An electron in a hard sphere with a rhombic field

In atomic units and without spin, H = ½p² + 20(x² − y²) in the continuum ball r < 1, with ψ = 0 at its wall. Enclose E, the lowest level with L_z ≡ 1 mod 2, odd parity in y and odd parity in z. Levels are counted within that sector.

Bounds are rounded outwards (lower ones and floors down, upper ones up). Gaps come from the printed numbers.

Split off U = 20(x² − y²), which is at least −20 in the ball. The rest separates, and local energies bound its first levels:
level | orbital (m) | at least | with U = −20
1 | 3d (1) | 16.60 | −3.40
2 | 5g (1) | 33.47 | 13.47
3 | 5g (3) | 33.47 | 13.47
4 | 4d (1) | 41.35 | 21.35
5 | 7i (1) | 55.25 | 35.25

Try f = r²(1 − r)Y(2, 1), where Y(ℓ, m) are normalized spherical harmonics with Condon–Shortley signs, taken real and going as sin mφ.
  (x² − y²)Y(2, 1) = r²[−(2/7)Y(2, 1) + (√42/21)Y(4, 3) + (√6/21)Y(4, 1)], and ⟨r²⟩ = 28/55.
With ⟨½p²⟩ = 18, E ≤ 18 − 32/11 ≤ 15.10, and the variance is 128.2. Temple's bound E ≥ ⟨H⟩ − variance/(ρ − ⟨H⟩) needs a floor ρ under level 2 but above ⟨H⟩, and 13.47 is too low.

To raise it, replace U by sU − 20(1 − s), so that every level rises with s. A floor ρ for one level then stays valid at larger s. There, each negative root of (H − ρ)v = μ(H − ρ)²v in a basis gives a floor ρ + 1/μ for one of the levels below (Lehmann). With 168 polynomials, and each s chosen beforehand from their Ritz values:
s | floor used | new floors, from level 1 | seconds, given the matrices
0.75 | 35.25 for level 5 | 9.37, 25.32, 29.00, 34.85 | 0.009
1 | 34.85 for level 4 | 13.47, 29.20, 33.99 | 0.008
With ρ = 29.20 as the floor for level 2, the single function f gives about 15.091 − 128.2/14.11, so E ≥ 6.0. Three orthogonal functions, each normalized, do better:
function | row of H | row of H² | coefficient
r²(1 − r)Y(2, 1) | 15.091, 5.461, 3.345 | 355.978, 700.573, 193.435 | 50
r²(1 − r)(r − 7/10)Y(2, 1) | 5.461, 45.612, 2.075 | 700.573, 3690.073, 251.913 | −11
r⁴(1 − r)Y(4, 3) | 3.345, 2.075, 39.000 | 193.435, 251.913, 2430.392 | −1
That mixture has ⟨H⟩ ≈ 36989.602/2622 ≈ 14.1074, ⟨H²⟩ ≈ 554442.511/2622 ≈ 211.4579 and variance 12.44, so 13.28 ≤ E ≤ 14.11.

Lehmann's lower bound is Temple's for the best mixture. Here it and Ritz's upper bound use polynomials in r, x, y and z that vanish at the wall, and Δ ≈ 15.7 is the distance to level 2.
degree | functions | Lehmann from 29.20 | Ritz | gap/Δ | seconds, given the matrices
3 | 1 | 6.0 | 15.1 | 0.58 | 0.003
4 | 2 | 13.27 | 14.15 | 0.056 | 0.003
5 | 5 | 13.37 | 13.63 | 0.017 | 0.004
6 | 8 | 13.468 | 13.492 | 0.0015 | 0.003
7 | 14 | 13.4720 | 13.4811 | 5.8e-4 | 0.003
9 | 30 | 13.47670 | 13.47687 | 1.1e-5 | 0.004
11 | 55 | 13.4768194 | 13.4768224 | 1.9e-7 | 0.007
The first floor, 13.47, is below E itself.

The best function has ⟨x² − y²⟩ ≈ −0.189 (f has −0.145), and its largest weights are 0.9665 on Y(2, 1), 0.0256 on Y(4, 3), 0.0075 on Y(4, 1), 2.7e-4 on Y(6, 5) and 4.3e-5 on Y(6, 3) (uncertified).

Scaling the applied field:
factor | steps in s | level 2's floor before | after | lower | upper
0.1 | 0 | 31.47 | 31.47 | 16.3519 | 16.3520
0.3 | 1 | 27.47 | 32.26 | 15.8015 | 15.8016
0.7 | 1 | 19.47 | 30.54 | 14.5506 | 14.5507
1 | 2 | 13.47 | 29.20 | 13.4768 | 13.4769
1.3 | 3 | 7.47 | 26.83 | 12.2818 | 12.2819